Ising model on the spinel cation lattice, with J₁, J₂ and J₄

The infinite spinel cation lattice has sites (1,1,−3), (3,−1,−1) of type A and (0,0,0), (2,2,0), (2,0,2), (0,2,2) of type B, repeated with periods (4,4,0), (4,0,4) and (0,4,4), with metric R² = x² + y² + z². Each site has a spin σ = ±1, and H = Σ J σᵢσⱼ, counting each pair once, with couplings labelled by symmetry class.

class | R² | example | pairs per site
1 | 8 | (0,0,0) to (2,2,0), B–B | 2
2 | 11 | (−3,1,1) to (0,0,0), A–B | 4
4 | 24 | (0,0,0) to (4,−2,2), B–B | 4

Bound the ground-state energy per site, E₀, for (J₁, J₂, J₄) = (−6, 1, 4), (10, 11, 10), (4, 3, −2), (−5, −2, 5) and (10, −3, −5).

With spatial averages C = ⟨σᵢσⱼ⟩, the energy per site is E = 2J₁C₁ + 4J₂C₂ + 4J₄C₄. An inequality that holds in every state of a small cluster can be averaged over all the cluster's symmetry images. That makes it a linear constraint on these moments in any configuration, periodic or not. Below, a, b, c, … are the values on a cluster's sites, in order, and brackets give the classes of their pairs. Each step adds a constraint that the last optimum violates, and minimizes E again. The steps were picked from a wider search, with the final certificate known.

For (−6, 1, 4), E = −12C₁ + 4C₂ + 16C₄. Term by term, E ≥ −32 at the moments (C₁, C₂, C₄) = (1, −1, −1).
On the triangle a (−2,−2,0), b (0,0,0), c (2,0,2) [ab, bc in class 1; ac in 4], ⟨(a−b+c)²⟩ = 3 − 4C₁ + 2C₄ ≥ 1, as the sum is odd, so L₁ = 1 − 2C₁ + C₄ ≥ 0. It was −2 at the last optimum; now linear programming gives E ≥ −20 at (0, −1, −1).
On the equilateral triangle a (−4,2,−2), b (0,0,0), c (−2,4,2) [all pairs in class 4], (a+b+c)² ≥ 1 gives L₂ = 1 + 3C₄ ≥ 0. It was −2; now E ≥ −40/3 at (1/3, −1, −1/3).
On (0,0,0), (−3,1,1), (−2,4,2) [ab, bc in 2; ac in 4], (a+b+c)² ≥ 1 gives L₃ = 1 + 2C₂ + C₄ ≥ 0. It was −4/3; now E ≥ −32/3 at (1/3, −1/3, −1/3).
On a (0,−2,−2), b (4,−4,0), c (0,0,0), d (4,−2,2), e (2,0,2) [ac, bd, ce, de in 1; ab, ae, be, cd in 4; ad, bc in a further class 6′, with R² = 32], ⟨(a+b−c−d+e)²⟩ = 5 − 8C₁ + 8C₄ − 4C₆′ ≥ 1, so 1 − 2C₁ + 2C₄ − C₆′ ≥ 0. On a (0,0,0), b (−4,4,0), c (−3,1,1), d (0,2,2), e (−4,0,4) [ad in 1; ac, bc, cd, ce in 2; bd, de in 4; ab, ae, be in 6′], ⟨(a+b+c+d+e)²⟩ = 5 + 2C₁ + 8C₂ + 4C₄ + 6C₆′ ≥ 1, so 2 + C₁ + 4C₂ + 2C₄ + 3C₆′ ≥ 0. Adding these two with weights 3 and 1 cancels C₆′ and leaves L₄ = 5 − 5C₁ + 4C₂ + 8C₄ ≥ 0. It was −2/3; now E ≥ −10 at (1/3, −1/6, −1/3).
The certificate is E + 10 = (7/2)L₁ + (3/2)L₂ + L₄, in which no term is negative. From above, a search of periodic cells suggests σ = −1 only where y ≡ 0, 2, 5 mod 8 (12-site cell). Per cell 8 of 24, 28 of 48 and 32 of 48 pairs are antiparallel, which matches the optimum, so E₀ = −10.
Relative to the ordering energy (a uniformly random configuration’s energy minus this one’s), 10, the gap went 220%, 100%, 33%, 6.7%, 0, and dropping one constraint reopens it to 47% (L₁), 30% (L₂) or 6.7% (L₄). In this structure (3,7,7) and (3,3,3) and their periodic copies can each change at no cost, and no two share a term, so the residual entropy is at least (1/6) ln 2 per site.

For (10, 11, 10), E = 20C₁ + 44C₂ + 40C₄. With L₁ to L₄, E ≥ −48 at (−1, −1/3, −1/3).
On (0,0,0), (−3,1,1), (0,2,2) [ac in 1; ab, bc in 2], (a+b+c)² ≥ 1 gives L₅ = 1 + C₁ + 2C₂ ≥ 0. It was −2/3; now E ≥ −104/3 at (−1/3, −1/3, −1/3).
On a (0,−2,−2), b (3,−1,−1), c (0,0,0), d (2,2,0), e (2,0,2) [ac, cd, ce, de in 1; ab, bc, bd, be in 2; ad, ae in 4], ⟨(a+b+c+d+e)²⟩ = 5 + 8C₁ + 8C₂ + 4C₄ ≥ 1, so L₆ = 1 + 2C₁ + 2C₂ + C₄ ≥ 0. It was −2/3; now E ≥ −28 at (0, −1/3, −1/3).
On a (−2,0,−2), b (0,0,0), c (−6,2,0), d (−4,4,0), e (−3,1,1), f (−4,−2,2), g (0,2,2), add these lines, whose means follow the arrows:
  ab + bg + cd → 3C₁
  ae + be + ce + de + ef + eg → 6C₂
  ac + ad + af + ag + bf + cf + dg → 7C₄
Over 2⁷ states the least sum is −4, so L₇ = 4 + 3C₁ + 6C₂ + 7C₄ ≥ 0. It was −1/3; now E ≥ −53/2 at (0, −3/8, −1/4).
On a (0,−2,−2), b (6,0,−2), c (3,−1,−1), d (4,−4,0), e (0,0,0), f (2,2,0), g (4,−2,2), k (2,0,2), add:
  2ef + ae + ek + fk + gk → 6C₁
  3(ce + cf + cg) + 2(ac + ck) + bc → 14C₂
  2(eg + fg) + af + ak + bd + bf + bg → 9C₄
  ag − de → 0, in class 6′
Over 2⁸ states the least sum is −7, so L₈ = 7 + 6C₁ + 14C₂ + 9C₄ ≥ 0. It was −1/2; now E ≥ −232/9 at (1/9, −1/3, −1/3).
The certificate is E + 232/9 = (10/9)L₂ + (8/3)L₇ + 2L₈. Take σ = −1 only where z ≡ 0, 2 mod 6 (18-site cell). Per cell 16 of 36, 48 of 72 and 48 of 72 pairs are antiparallel, which matches the optimum, so E₀ = −232/9.
Relative to the ordering energy, 232/9, the gap went 86%, 34%, 8.6%, 2.8%, 0, and dropping one constraint reopens it to 0.86% (L₇) or 2.8% (L₈). Dropping just L₂ costs nothing. For general couplings the multipliers are (30J₂ + 12J₄ − 44J₁)/9 on L₂, (14J₁ − 12J₂)/3 on L₇ and 2J₂ − 2J₁ on L₈. Varying J₄ alone, the proof holds for J₄ ≥ 55/6.

For (4, 3, −2), E = 8C₁ + 12C₂ − 8C₄. With L₁ to L₈, E ≥ −16 at (−1, 0, 1).
On (0,0,0), (2,2,0), (4,−2,2) [ab in 1; ac, bc in 4], (a+b−c)² ≥ 1 gives L₉ = 1 + C₁ − 2C₄ ≥ 0. It was −2; now E ≥ −12 at (1, −1, 1).
The certificate is E + 12 = 6L₅ + 2L₉ + 4(1 − C₄). Take σ = −1 on type A and σ = +1 on type B. Per cell 0 of 12, 24 of 24 and 0 of 24 pairs are antiparallel, which matches the optimum, so E₀ = −12.
Relative to the ordering energy, 12, the gap went 33%, 0, and dropping one constraint reopens it to 8.3% (L₅) or 33% (L₉). For general couplings the multipliers are 2J₂ on L₅, 2J₁ − 2J₂ on L₉ and 4J₂ − 4J₁ − 4J₄ on (1 − C₄). Varying J₄ alone, the proof holds for J₄ ≤ −1. Above −1 the structure is beaten by σ = −1 only at (2,4,−2), (3,−1,−1), (−1,3,−1), (0,0,0), (5,1,1), (1,5,1), (4,−2,2), (−1,−1,3), (3,3,3), (−2,2,4), (1,1,5), (5,5,5), with periods (8,0,0), (0,8,0), (0,0,8) (24-site cell), with moments (0, −1/2, 1/2).

For (−5, −2, 5), E = −10C₁ − 8C₂ + 20C₄. With L₁ to L₉, E ≥ −18 at (1/3, 1, −1/3).
On the sites of L₃, (a−b+c)² ≥ 1 gives L₁₀ = 1 − 2C₂ + C₄ ≥ 0. It was −4/3; now E ≥ −38/3 at (1/3, 1/3, −1/3).
On a (0,−2,−2), b (4,−4,0), c (0,0,0), d (4,−2,2), e (2,0,2) [ac, bd, ce, de in 1; ab, ae, be, cd in 4; ad, bc in 6′], ⟨(a+b−c−d+e)²⟩ = 5 − 8C₁ + 8C₄ − 4C₆′ ≥ 1, so 1 − 2C₁ + 2C₄ − C₆′ ≥ 0. On a (0,0,0), b (−4,4,0), c (−3,1,1), d (0,2,2), e (−4,0,4) [ad in 1; ac, bc, cd, ce in 2; bd, de in 4; ab, ae, be in 6′], ⟨(a+b−c+d+e)²⟩ = 5 + 2C₁ − 8C₂ + 4C₄ + 6C₆′ ≥ 1, so 2 + C₁ − 4C₂ + 2C₄ + 3C₆′ ≥ 0. Adding these two with weights 3 and 1 cancels C₆′ and leaves L₁₁ = 5 − 5C₁ − 4C₂ + 8C₄ ≥ 0. It was −2/3; now E ≥ −34/3 at (1/3, 1/6, −1/3).
The certificate is E + 34/3 = (4/3)L₂ + 2L₁₁. Take σ = −1 only where y ≡ 0, 1, 2 mod 8 (12-site cell). Per cell 8 of 24, 20 of 48 and 32 of 48 pairs are antiparallel, which matches the optimum, so E₀ = −34/3.
Relative to the ordering energy, 34/3, the gap went 59%, 12%, 0, and dropping one constraint reopens it to 11% (L₂) or 12% (L₁₁). The simpler choice of σ = +1 only where x + y + z ≡ 0 mod 8 (6-site cell) has moments (0, 1/2, 0), so the certificate's nonzero terms are L₂ = 1 and L₁₁ = 3, and it lies (4/3)·1 + 2·3 = 22/3 above the lower bound.

For (10, −3, −5), E = 20C₁ − 12C₂ − 20C₄. With L₁ to L₁₁, E ≥ −26 at (−1, 1/2, 0).
On the sites of L₅, (a−b+c)² ≥ 1 gives L₁₂ = 1 + C₁ − 2C₂ ≥ 0. It was −1; now E ≥ −132/7 at (−5/7, 1/7, 1/7).
On (0,0,0), (2,2,0), (2,0,2) [all pairs in class 1], (a+b+c)² ≥ 1 gives L₁₃ = 1 + 3C₁ ≥ 0. It was −8/7; now E ≥ −52/3 at (−1/3, 1/3, 1/3).
On a cluster of 15 sites, optimized weights (not listed), checked on all 2¹⁵ states, give L₁₄ = 25 + 37C₁ − 33C₂ − 9C₄ ≥ 0. It was −4/3; now E ≥ −17 at (−1/4, 3/8, 3/8).
The certificate is E + 17 = (71/8)L₉ + (15/8)L₁₂ + (1/4)L₁₄. Take σ = −1 only at (4,2,−2), (0,0,0), (−2,4,2), (2,−2,4), with periods (8,0,0), (0,8,0), (0,0,8) (24-site cell). Per cell 24 of 48, 24 of 96 and 24 of 96 pairs are antiparallel, and the moments are (0, 1/2, 1/2), so −17 ≤ E₀ ≤ −16. The gap, (1/4)·4 = 1, comes from L₁₄ = 4. The search did not close it.
Relative to the ordering energy, 16, the gap went 63%, 18%, 8.3%, 6.3%, and dropping one constraint widens it to 75% (L₉), 11% (L₁₂) or 8.3% (L₁₄). The simpler choice of σ = +1 everywhere has moments (1, 1, 1), so the certificate's nonzero term is L₁₄ = 20, and it lies (1/4)·20 = 5 above the lower bound.

The searches whose results were kept took 2 s.